Cutting indole into fragments: lower bounds in the Hubbard model

The molecule is C₈H₇N, with the SMILES c1ccc2[nH]ccc2c1. Its nine heavy atoms, numbered in that order, have one π orbital each, and the 10 bonds are 1–2–…–9, 1–9 and 4–8. The Hamiltonian is H = −t Σ hᵢⱼ + Σ εᵢnᵢ + U Σ nᵢ↑nᵢ↓, where hᵢⱼ = Σσ (c†ᵢσ cⱼσ + h.c.) hops along a bond. Here t = 1 and U = 2, so energies are in units of t. The site energy εᵢ is −2.5 on nitrogen 5, and 0 elsewhere.

We bound E₀, the lowest energy of this finite lattice model with 10 π electrons, using interacting pieces of at most six atoms.

Bounds are rounded outwards (lower ones down, upper ones up), unless marked “about”. Gaps and percentages come from the printed numbers.

From above, the best determinant found gives −10.354 and a Lanczos vector of spin 0 over 15,876 determinants gives E₀ ≤ −10.887, with a hopping energy of −11.3. For a lower bound, put xᵢ = nᵢ − 1 and qᵢ = xᵢ²/2. Since Σxᵢ = 1, the on-site terms equal 2Σqᵢ − 2.5x₅ − 1.5, and any multiple μ(Σxᵢ − 1) can be subtracted. If H is cut into pieces, E₀ is at least the sum of their lowest eigenvalues, each taken over all electron numbers N and spins S (Anderson's bound).

Start with the bonds. Each term is shared equally among those of the 10 pieces that contain it. Here μ = 1.2, which leaves a constant of −0.3. Like pieces share a row.

piece | how many | N, S | energy ≥
−h₁₂ + q₁ + q₂ − 0.6(x₁ + x₂) | 4 | 2, 0 | −1.562
−h₃₄ + q₃ + (2/3)q₄ − 0.6x₃ − 0.4x₄ | 3 | 2, 0 | −1.633
−h₄₅ + (2/3)q₄ + q₅ − 0.4x₄ − 1.85x₅ | 1 | 2, 0 | −1.961
−h₄₈ + (2/3)(q₄ + q₈) − 0.4(x₄ + x₈) | 1 | 2, 0 | −1.695
−h₅₆ + q₅ + q₆ − 1.85x₅ − 0.6x₆ | 1 | 3, 1/2 | −1.905

So E₀ ≥ −0.3 − 4×1.562 − 3×1.633 − 1.961 − 1.695 − 1.905 = −17.008. The pieces' ground states disagree: ⟨q₅⟩ is 0.275 in {4, 5} but 0.383 in {5, 6} (the trial state has 0.380). Moving a little of a term to the piece where it contributes the higher energy raises the sum.

The next table tunes the shares, then adds a free-electron piece that spans the whole graph (its minimum is −Σ|one-electron levels|), and then lets overlapping pieces trade terms Sᵢ·Sⱼ, xᵢxⱼ and longer hops that cancel in the sum. Each entry has its own tuned μ.

pieces | how many | atoms in each | equal | tuned | free piece | trades | gap/hopping energy | seconds
bonds | 10 | 2 | −16.939 | −16.668 | −13.107 | −13.107 | 20% | 1.5
stars (an atom and its neighbours) | 9 | 3–4 | −12.627 | −11.949 | −11.811 | −11.619 | 6.5% | 4.1
connected triples | 13 | 3 | −13.332 | −12.524 | −12.014 | −11.858 | 8.6% | 4.1
pentagons and hexagons | 2 | 5–6 | −11.730 | −11.649 | −11.372 | −11.280 | 3.5% | 5.6
connected sets of four | 19 | 4 | −13.035 | −11.616 | −11.580 | −11.261 | 3.3% | 17
bonds with all their neighbours | 10 | 4–6 | −12.394 | −11.496 | −11.486 | −11.109 | 2.0% | 22

For the bonds with all their neighbours, the three steps remove 60%, 1% and 25% of the equal shares' gap. Without the free piece, the tuned bonds do worse than simply dropping U, which gives about −16.16.

Here is a whole certificate on the pentagons and hexagons, with the shares from the column “trades” rounded. Here μ = 0.49, which leaves a constant of −1.01. A piece's slack is its mean in the trial state less its bound.

piece | copies | N, S | energy ≥ | slack
−h₁₂ + 0.02h₁₃ − 0.09h₁₄ + 0.03(h₁₈ + h₃₉) − 1.01(h₁₉ + h₂₃) − 0.01(h₂₄ + h₂₉) − 0.16h₂₈ − 0.76h₃₄ − 0.08h₃₈ − 0.28h₄₈ − 0.02h₄₉ − 0.59h₈₉ + 2(q₁ + q₂ + q₃ + q₉) + 1.52q₄ + 1.11q₈ − 0.5x₁ − 0.48x₂ − 0.53x₃ − 0.52(x₄ + x₈) − 0.47x₉ + 0.11x₄x₈ + 0.19S₄·S₈ | 1 | 6, 0 | −3.931 | 0.168
−0.77h₄₅ − 0.13(h₄₆ + h₅₈) − 0.1(h₄₇ + h₄₈) − 1.03h₅₆ − 0.04h₅₇ − 0.97h₆₇ − 0.09h₆₈ − 0.57h₇₈ + 0.48q₄ + 2(q₅ + q₆ + q₇) + 0.89q₈ − 0.08x₄ − 2.93x₅ − 0.48x₆ − 0.5x₇ − 0.03x₈ − 0.11x₄x₈ − 0.19S₄·S₈ | 1 | 6, 0 | −3.960 | 0.117
−0.02h₁₃ + 0.09(h₁₄ + h₆₈) − 0.03(h₁₈ + h₃₉ + h₆₇) + 0.01(h₁₉ + h₂₃ + h₂₄ + h₂₉) + 0.16h₂₈ − 0.24h₃₄ + 0.08h₃₈ − 0.23h₄₅ + 0.13(h₄₆ + h₅₈) + 0.1h₄₇ − 0.62h₄₈ + 0.02h₄₉ + 0.03h₅₆ + 0.04h₅₇ − 0.43h₇₈ − 0.41h₈₉ + 0.01(x₁ + x₇) − 0.01(x₂ + x₆) + 0.04x₃ + 0.11x₄ − 0.06x₅ + 0.06x₈ − 0.02x₉ | 1 | free | −2.415 | 0.143

So E₀ ≥ −1.01 − 3.931 − 3.960 − 2.415 = −11.316. The slacks add up to 0.428, which is this certificate's gap up to rounding, and 39% of that lies in the piece on {1, 2, 3, 4, 8, 9}. The best entry in the table of all the cuts gives −11.109 ≤ E₀ ≤ −10.887.